A wire network of four cells at flux 1/8 per square

· 1 1 1 1
2 2 1 1 1
3 2 4 · ·

Equal digits mark the unit squares of one cell, and thin wires follow the cells' outlines. With f = 1/8 flux quanta per square, bound the lowest eigenvalue λ of (−i d/ds − a)², where a is the vector potential along a wire and junctions are Kirchhoff. In a superconductor, λ sets the Little–Parks shift of Tc.

Bounds are rounded outwards (lower ones down, upper ones up). Percentages come from the printed bounds.

From the picture's lower left corner, the junctions are at A(1, 2), B(0, 1), C(2, 1), D(3, 1), E(1, 0), F(2, 0). A ring of length P whose flux is δ from an integer costs at least (2πδ/P)². Share out each wire's kinetic energy among rings:

cells enclosed | wires | P | flux | level | share | share×level ≥
1 | AC AD CD | 12 | 7/8 | π²/2304 | 1/4 | 0.0010
3 | BE BE′ | 4 | 1/8 | π²/256 | 1/4 | 0.0096
4 | CD CF DF | 4 | 1/8 | π²/256 | 1/4 | 0.0096
2, 3 | AB AC BE′ CF EF | 8 | 1/2 | π²/64 | 1/12 | 0.0128
2, 4 | AB AC BE CD DF EF | 10 | 1/2 | π²/100 | 1/6 | 0.0164
1, 2, 3 | AB AD BE′ CD CF EF | 16 | 11/8 | 9π²/4096 | 1/6 | 0.0036
1, 2, 4 | AB AD BE DF EF | 16 | 11/8 | 9π²/4096 | 1/12 | 0.0018
1, 2, 3, 4 | AB AD BE′ DF EF | 16 | 3/2 | π²/256 | 1/2 | 0.0192

No wire's shares may exceed 1 in all, and each wire collects share×level from every ring through it. The phase θ is for later.

wire | cells beside it | ℓ | θ = 2πf∫x dy | share used | cost per probability
AB | 2 | 2 | 0 | 1 | 0.0128 + 0.0164 + 0.0036 + 0.0018 + 0.0192 = 0.0538
AC | 1, 2 | 2 | −π/2 | 1/2 | 0.0010 + 0.0128 + 0.0164 = 0.0302
AD | 1 | 9 | −9π/4 | 1 | 0.0010 + 0.0036 + 0.0018 + 0.0192 = 0.0256
BE | 2, 3 | 2 | −π/4 | 1/2 | 0.0096 + 0.0164 + 0.0018 = 0.0278
BE′ | 3 | 2 | 0 | 1 | 0.0096 + 0.0128 + 0.0036 + 0.0192 = 0.0452
CD | 1, 4 | 1 | 0 | 5/6 | 0.0010 + 0.0096 + 0.0164 + 0.0036 = 0.0306
CF | 2, 4 | 1 | −π/2 | 1/2 | 0.0096 + 0.0128 + 0.0036 = 0.0260
DF | 4 | 2 | −3π/4 | 1 | 0.0096 + 0.0164 + 0.0018 + 0.0192 = 0.0470
EF | 2 | 1 | 0 | 1 | 0.0128 + 0.0164 + 0.0036 + 0.0018 + 0.0192 = 0.0538

The cheapest wire bounds the whole, so λ ≥ 0.0256, set by AD. From above, London's trial state has constant modulus. If its phase winds (1, 0, 0, 0) times around the cells, its loop currents 2πj obey Kirchhoff's equations, with lengths as resistances and winding − flux as the source:

12j₁ − 2j₂ − j₄ = 1 − 7/8
−2j₁ + 8j₂ − 2j₃ − j₄ = −3/8
−2j₂ + 4j₃ = −1/8
−j₁ − j₂ + 4j₄ = −1/8

Thus j ≈ (−0.00568, −0.07134, −0.06692, −0.05051), and Σj×(right side) ≈ 0.04072. Times 4π², over the total length 22, this gives λ ≤ 0.07308. The windings (1, 1, 0, 0) give the next-lowest value, 0.1011.

Solving on each wire gives an exact count. The levels below k² number Σ⌊kℓ/π⌋ plus the negative pivots of the Hermitian matrix with diagonal Σ cot kℓ and off-diagonals −Σexp(iθ)/sin kℓ.

Here every kℓ is below π, so only the pivots count.

k | pivots, A to F | count
0.2168 | 3.92, 5.03, 9.38, 2.95, 4.35, 0.0086 | 0
0.2169 | 3.92, 5.03, 9.37, 2.94, 4.35, −0.0016 | 1

The count gives 0.047002 ≤ λ ≤ 0.047046. The rings reach 54% of that upper bound, and London's exceeds it by 55%.

The three methods at this and other fields:

flux f | rings' bound, best shares | λ | London's bound | windings
1/20 | 0.0186 | 0.0380 to 0.0381 | 0.0411 | (0, 0, 0, 0)
1/10 | 0.0188 | 0.0420 to 0.0421 | 0.0501 | (1, 0, 0, 0)
1/8 | 0.0274 | 0.047002 to 0.047046 | 0.0731 | (1, 0, 0, 0)
1/5 | 0.0379 | 0.0652 to 0.0653 | 0.0745 | (1, 1, 0, 0)
3/10 | 0.0277 | 0.0549 to 0.0550 | 0.0926 | (2, 1, 0, 0)
2/5 | 0.0219 | 0.0660 to 0.0661 | 0.211 | (3, 1, 0, 0)
1/2 | 0.0593 | 0.0789 to 0.0790 | 0.257 | (4, 2, 0, 0)